Anticommutation bounds for the XY model on a centred wheel with 5 spokes

With Pauli matrices X, Y, Z on 6 sites, H is the sum of
4XᵢXⱼ + YᵢYⱼ on i–j = 1–2, 1–5, 1–6, 2–3, 2–6, 3–4, 3–6, 4–5, 4–6, 5–6
Bound its lowest eigenvalue E₀.

Bounds, including those on the stars' eigenvalues, are rounded outwards (lower ones down, upper ones up). Percentages come from the printed bounds.

The 20 terms alone give E₀ ≥ −10×4 − 10×1 = −50. If strings P anticommute in pairs, (Σ cP)² = Σ c². Split H into such groups, and add up their minima:
  4X₁X₂ + Y₁Y₆ ≥ −√17
  Y₁Y₂ + 4X₂X₆ ≥ −√17
  4X₁X₅ + Y₄Y₅ ≥ −√17
  Y₁Y₅ + 4X₁X₆ ≥ −√17
  4X₂X₃ + Y₂Y₆ ≥ −√17
  Y₂Y₃ + 4X₃X₆ ≥ −√17
  4X₃X₄ + Y₄Y₆ ≥ −√17
  Y₃Y₄ + 4X₄X₅ ≥ −√17
  Y₃Y₆ + 4X₅X₆ ≥ −√17
  4X₄X₆ + Y₅Y₆ ≥ −√17
So E₀ ≥ −10×√17 ≥ −41.232.

Or split H into stars, each with half of each of one site's bonds. Their lowest eigenvalues are at least −6.106 for {1…5} and −10.08 for {6}, so E₀ ≥ −40.61.

From above, take a stabilizer state with X₁X₂ = X₂X₃ = X₃X₄ = X₅X₆ = Y₅Y₆ = −1. The other 15 terms average 0, as each anticommutes with one of these (Y₁Y₂ with X₂X₃, X₁X₅ with Y₅Y₆, Y₁Y₅ with X₁X₂, X₁X₆ with Y₅Y₆, Y₁Y₆ with X₁X₂, Y₂Y₃ with X₁X₂, X₂X₆ with Y₅Y₆, Y₂Y₆ with X₁X₂, …). So E₀ ≤ −4×4 − 1 = −17.

Diagonalization certifies −18.58819 ≤ E₀ ≤ −18.58818. Relative to that upper bound, the groups are 122% off, the stars 118% and the stabilizer state 8.5%. A moment bound minimizes ⟨H⟩ requiring only ⟨O†O⟩ ≥ 0, for O in the span of 1 and:
  the 18 single Paulis (9 moments after symmetry): E₀ ≥ −23.681, 27% off
  the 20 terms, knowing only which anticommute (Lovász): E₀ ≥ −41.232, 122% off
  the terms, with their true products (19 moments): E₀ ≥ −20.733, 12% off
  + all strings on a site or bond (54 moments): E₀ ≥ −19.744, 6.2% off
  + products of touching terms (60 moments, 0.2 s): E₀ ≥ −18.58819, <0.001% off
  + products of any two terms (78 moments, 0.6 s): E₀ ≥ −18.58819, <0.001% off

Uncertified means of each type of term:
term | Lovász | last relaxation | a ground state
XX | −0.970 | −0.393 | −0.393
YY | −0.243 | −0.287 | −0.287